A sum of squares for a p-wave superconductor on a graph of five sites and seven bonds

The c are fermion operators, and n = c†c. The number of particles is free. Enclose the lowest eigenvalue E₀ of
  (a) H = (c₂c₁ + c₃c₁ + c₃c₂ + c₄c₂ + c₅c₂ + c₄c₃ + c₅c₃ − c†₁c₂ − c†₁c₃ − c†₂c₃ − c†₂c₄ − c†₂c₅ − c†₃c₄ − c†₃c₅ + h.c.)
  (b) H = (c₂c₁ + c₃c₁ + 2c₃c₂ + c₄c₂ + c₅c₂ + c₄c₃ + c₅c₃ − c†₁c₂ − c†₁c₃ − c†₂c₃ − c†₂c₄ − c†₂c₅ − c†₃c₄ − c†₃c₅ + h.c.)

Bounds are rounded outwards (lower ones down, upper ones up). Unless stated otherwise, percentages come from the rounded numbers as printed.

(a) The aim is to write the energy as a constant plus squares A†A, whose means cannot be negative. H is unchanged by complex conjugation and the site permutation (4 5). Average the ground state over the group that these generate, and write ≃ between operators that then have equal means. Then H ≃ 2c₂c₁ + 2c₃c₁ + 2c₃c₂ + 4c₄c₂ + 4c₄c₃ − 2c†₁c₂ − 2c†₁c₃ − 2c†₂c₃ − 4c†₂c₄ − 4c†₃c₄. Take
  A₁ = 2c₂ + c₃ − 2c₄ − 2c₅ + 2c†₂ + 3c†₃ + 2c†₄ + 2c†₅
    A₁†A₁ = 21 − 8n₃ + (4c₃c₂ + 8c₄c₂ + 8c₅c₂ + 8c₄c₃ + 8c₅c₃ − 4c†₂c₃ − 8c†₂c₄ − 8c†₂c₅ − 8c†₃c₄ − 8c†₃c₅ + h.c.) ≃ 21 − 8n₃ + 8c₃c₂ + 32c₄c₂ + 32c₄c₃ − 8c†₂c₃ − 32c†₂c₄ − 32c†₃c₄
  A₂ = c₂ − c₃
    A₂†A₂ = n₂ + n₃ − (c†₂c₃ + h.c.) ≃ n₂ + n₃ − 2c†₂c₃
  A₃ = 2c₁ − c₂ − 2c₃ + 2c†₁ + 2c†₂ + c†₃
    A₃†A₃ = 9 − 3n₂ + 3n₃ + (6c₂c₁ + 6c₃c₁ + 3c₃c₂ − 6c†₁c₂ − 6c†₁c₃ + h.c.) ≃ 9 − 3n₂ + 3n₃ + 12c₂c₁ + 12c₃c₁ + 6c₃c₂ − 12c†₁c₂ − 12c†₁c₃
Let W = 3A₁†A₁ + 12A₂†A₂ + 4A₃†A₃, and compare it with the energy term by term:
operator | coefficient in W | in 24H
c†₁c₂ | 4·(−12) = −48 | −48
c†₁c₃ | 4·(−12) = −48 | −48
c†₂c₃ | 3·(−8) + 12·(−2) = −48 | −48
c†₂c₄ | 3·(−32) = −96 | −96
c†₃c₄ | 3·(−32) = −96 | −96
c₂c₁ | 4·12 = 48 | 48
c₃c₁ | 4·12 = 48 | 48
c₃c₂ | 3·8 + 4·6 = 48 | 48
c₄c₂ | 3·32 = 96 | 96
c₄c₃ | 3·32 = 96 | 96
n₃ | 3·(−8) + 12 + 4·3 = 0 | 0
n₂ | 12 + 4·(−3) = 0 | 0
1 | 3·21 + 4·9 = 99 | 0
So 24H ≃ W − 99. As ⟨W⟩ ≥ 0, E₀ ≥ −33/8 = −4.125.

For an upper bound, take the state (unnormalized; a ket lists its sites' occupations, and its own creation operators stand in the order of those sites):
  7|10000⟩ + 6|01000⟩ + 5|00100⟩ + 5|00010⟩ + 5|00001⟩ − 2|11100⟩ − 4|11010⟩ − 4|11001⟩ − 4|10110⟩ − 4|10101⟩ − |01110⟩ − |01101⟩ on sites 1, 2, 3, 4 and 5, with ⟨c†₁c₂⟩ = 5/23, ⟨c†₁c₃⟩ = 27/230, ⟨c†₂c₃⟩ = 31/115, ⟨c†₂c₄⟩ = ⟨c†₂c₅⟩ = 11/115, ⟨c†₃c₄⟩ = ⟨c†₃c₅⟩ = 33/230, ⟨c₂c₁⟩ = −5/23, ⟨c₃c₁⟩ = −14/115, ⟨c₃c₂⟩ = −12/115, ⟨c₄c₂⟩ = ⟨c₅c₂⟩ = −1/10, ⟨c₄c₃⟩ = ⟨c₅c₃⟩ = −17/115
This gives −2·(5/23) − 2·(27/230) − 2·(31/115) − 4·(11/115) − 4·(33/230) = −249/115 from the hopping and 2·(−5/23) + 2·(−14/115) + 2·(−12/115) + 4·(−1/10) + 4·(−17/115) = −216/115 from the pairing. So ⟨H⟩ = −93/23 ≤ −4.0434.

Hence −4.125 ≤ E₀ ≤ −4.0434, a gap of 2.0% of the energy that the trial state gains by hopping and pairing (4.043). Numerically (uncertified) E₀ ≈ −4.0600, so the lower bound has 80% of the slack. Of the unrounded lower bound's slack in the ground state, in shares rounded to add up, the squares in turn hold 28%, 42%, 30%.

(b) Average as before. Then H ≃ 2c₂c₁ + 2c₃c₁ + 4c₃c₂ + 4c₄c₂ + 4c₄c₃ − 2c†₁c₂ − 2c†₁c₃ − 2c†₂c₃ − 4c†₂c₄ − 4c†₃c₄. Take
  A₁ = 4c₁ − c₂ − 4c₃ + 4c†₁ + 5c†₂ + 2c†₃
    A₁†A₁ = 45 − 24n₂ + 12n₃ + (24c₂c₁ + 24c₃c₁ + 18c₃c₂ − 24c†₁c₂ − 24c†₁c₃ − 6c†₂c₃ + h.c.) ≃ 45 − 24n₂ + 12n₃ + 48c₂c₁ + 48c₃c₁ + 36c₃c₂ − 48c†₁c₂ − 48c†₁c₃ − 12c†₂c₃
  A₂ = 8c₂ + 3c₃ − 6c₄ − 6c₅ + 4c†₂ + 9c†₃ + 6c†₄ + 6c†₅
    A₂†A₂ = 169 + 48n₂ − 72n₃ + (60c₃c₂ + 72c₄c₂ + 72c₅c₂ + 72c₄c₃ + 72c₅c₃ − 12c†₂c₃ − 72c†₂c₄ − 72c†₂c₅ − 72c†₃c₄ − 72c†₃c₅ + h.c.) ≃ 169 + 48n₂ − 72n₃ + 120c₃c₂ + 288c₄c₂ + 288c₄c₃ − 24c†₂c₃ − 288c†₂c₄ − 288c†₃c₄
  A₃ = 3c₂ − 4c₃ + c†₂ + 2c†₃
    A₃†A₃ = 5 + 8n₂ + 12n₃ + (10c₃c₂ − 14c†₂c₃ + h.c.) ≃ 5 + 8n₂ + 12n₃ + 20c₃c₂ − 28c†₂c₃
Let W = 3A₁†A₁ + A₂†A₂ + 3A₃†A₃:
operator | in W | in 72H
c†₁c₂ | 3·(−48) = −144 | −144
c†₁c₃ | 3·(−48) = −144 | −144
c†₂c₃ | 3·(−12) − 24 + 3·(−28) = −144 | −144
c†₂c₄ | −288 | −288
c†₃c₄ | −288 | −288
c₂c₁ | 3·48 = 144 | 144
c₃c₁ | 3·48 = 144 | 144
c₃c₂ | 3·36 + 120 + 3·20 = 288 | 288
c₄c₂ | 288 | 288
c₄c₃ | 288 | 288
n₂ | 3·(−24) + 48 + 3·8 = 0 | 0
n₃ | 3·12 − 72 + 3·12 = 0 | 0
1 | 3·45 + 169 + 3·5 = 319 | 0
So 72H ≃ W − 319. Thus E₀ ≥ −319/72 ≥ −4.4306.

For an upper bound, take the state:
  6|10000⟩ + 4|01000⟩ + 4|00100⟩ + 4|00010⟩ + 4|00001⟩ − 3|11100⟩ − 3|11010⟩ − 3|11001⟩ − 3|10110⟩ − 3|10101⟩ − 2|01110⟩ − 2|01101⟩ on sites 1, 2, 3, 4 and 5, with ⟨c†₁c₂⟩ = 4/17, ⟨c†₁c₃⟩ = 4/51, ⟨c†₂c₃⟩ = 2/9, ⟨c†₂c₄⟩ = ⟨c†₂c₅⟩ = 7/153, ⟨c†₃c₄⟩ = ⟨c†₃c₅⟩ = 25/153, ⟨c₂c₁⟩ = −4/17, ⟨c₃c₁⟩ = −4/51, ⟨c₃c₂⟩ = −2/9, ⟨c₄c₂⟩ = ⟨c₅c₂⟩ = −10/153, ⟨c₄c₃⟩ = ⟨c₅c₃⟩ = −26/153
This gives −2·(4/17) − 2·(4/51) − 2·(2/9) − 4·(7/153) − 4·(25/153) = −292/153 from the hopping and 2·(−4/17) + 2·(−4/51) + 4·(−2/9) + 4·(−10/153) + 4·(−26/153) = −376/153 from the pairing. So ⟨H⟩ = −668/153 ≤ −4.3660.

Hence −4.4306 ≤ E₀ ≤ −4.3660, a gap of 1.5% of the energy that the trial state gains by hopping and pairing (4.366). Numerically E₀ ≈ −4.3780, so the lower bound has 81% of the slack. The squares hold 13%, 16%, 71%.